A bound from hypervirial identities for a quadratic-plus-quartic potential in five dimensions

(a) A particle in five dimensions has H = −∇² + V with V = r⁴/4 + r²/4 (ħ²/2m = 1). E₀ is its lowest energy with angular momentum ℓ = 3. Bound E₀ from below using only the relations between the moments of an eigenstate.
(b) As in (a), with V = 4r⁴ + r²/4.
(c) As in (a), with V = 9r⁴ + r²/4.

Bounds are rounded outwards (lower ones down, upper ones up). Gaps and percentages come from the rounded numbers as printed.

(a) Writing ψ = r³Yf(r), with Y a spherical harmonic, makes f a radial function in 11 dimensions, with ∇²f = f″ + 10f′/r and weight r¹⁰.

In an eigenstate the commutator of H with rⁿ⁺¹ d/dr averages to zero. Eliminating f′² by the equation of motion leaves E⟨rⁿ⟩ = ⟨rⁿV + rⁿ⁺¹V′/(2n + 2)⟩ − (n(n − 9)(n + 9)/(4(n + 1)))⟨rⁿ⁻²⟩. A combination of these reads E⟨w⟩ = ⟨wU⟩, and if its weight w(r) is positive then E ≥ inf U.

Here
  n = 2: E⟨r²⟩ = ⟨5r⁶/12 + r⁴/3 + 77/6⟩
The weight w = r² gives wU = 5r⁶/12 + r⁴/3 + 77/6, and
  r²(U − 25/3) = 5r⁶/12 + r⁴/3 − 25r²/3 + 77/6 = (5/12)r²(r² − 2)² + 2(r² − 5/2)² + 1/3 ≥ 0
so E₀ ≥ 25/3 > 8.33.

Upper bound. The mean energy of any trial state is at least E₀. Take f = φ = r^(3/2) e^(−r²), so that f′/φ = 3/(2r) − 2r. Averaging over the normalized φ², ⟨rⁿ⁺²⟩/⟨rⁿ⟩ = (n + 14)/4, so ⟨1/r²⟩ = 1/3, ⟨r²⟩ = 7/2 and ⟨r⁴⟩ = 14. Then
  kinetic = ⟨4r² − 6 + 9/(4r²)⟩ = 14 − 6 + 3/4 = 35/4
  potential = ⟨r⁴/4 + r²/4⟩ = 7/2 + 7/8 = 35/8
and E₀ ≤ 35/4 + 35/8 = 105/8 < 13.13.

So 8.33 ≤ E₀ ≤ 13.13, a gap of 37% of the height above the bottom of the well. Numerically (uncertified) E₀ ≈ 13.080. On the same scale the lower bound misses it by 36%, and the upper by 0.38%.

(b) Here
  n = 2: E⟨r²⟩ = ⟨20r⁶/3 + r⁴/3 + 77/6⟩
The weight w = r² gives wU = 20r⁶/3 + r⁴/3 + 77/6, and
  r²(U − 19) = 20r⁶/3 + r⁴/3 − 19r² + 77/6 = (r² − 1)²(20r²/3 + 77/6) + 5r⁴/6 ≥ 0
so E₀ ≥ 19.

Upper bound. Take f = φ = r² e^(−5r²/2), so that f′/φ = 2/r − 5r. Averaging over the normalized φ², ⟨rⁿ⁺²⟩/⟨rⁿ⟩ = (n + 15)/10, so ⟨1/r²⟩ = 10/13, ⟨r²⟩ = 3/2 and ⟨r⁴⟩ = 51/20. Then
  kinetic = ⟨25r² − 20 + 4/r²⟩ = 75/2 − 20 + 40/13 = 535/26
  potential = ⟨4r⁴ + r²/4⟩ = 51/5 + 3/8 = 423/40
and E₀ ≤ 535/26 + 423/40 = 16199/520 < 31.16.

So 19.00 ≤ E₀ ≤ 31.16, a gap of 39% of the height above the bottom of the well. Numerically (uncertified) E₀ ≈ 31.010. On the same scale the lower bound misses it by 39%, and the upper by 0.48%.

(c) Here
  n = 2: E⟨r²⟩ = ⟨15r⁶ + r⁴/3 + 77/6⟩
The weight w = r² gives wU = 15r⁶ + r⁴/3 + 77/6, and
  r²(U − 103/4) = 15r⁶ + r⁴/3 − 103r²/4 + 77/6 = (r² − 3/4)²(15r² + 616/27) + r⁴/54 + 5r²/144 ≥ 0
so E₀ ≥ 103/4 = 25.75.

Upper bound. Take f = φ = r e^(−3r²), so that f′/φ = 1/r − 6r. Averaging over the normalized φ², ⟨rⁿ⁺²⟩/⟨rⁿ⟩ = (n + 13)/12, so ⟨1/r²⟩ = 12/11, ⟨r²⟩ = 13/12 and ⟨r⁴⟩ = 65/48. Then
  kinetic = ⟨36r² − 12 + 1/r²⟩ = 39 − 12 + 12/11 = 309/11
  potential = ⟨9r⁴ + r²/4⟩ = 195/16 + 13/48 = 299/24
and E₀ ≤ 309/11 + 299/24 = 10705/264 < 40.55.

So 25.75 ≤ E₀ ≤ 40.55, a gap of 37% of the height above the bottom of the well. Numerically (uncertified) E₀ ≈ 40.432. On the same scale the lower bound misses it by 36%, and the upper by 0.29%.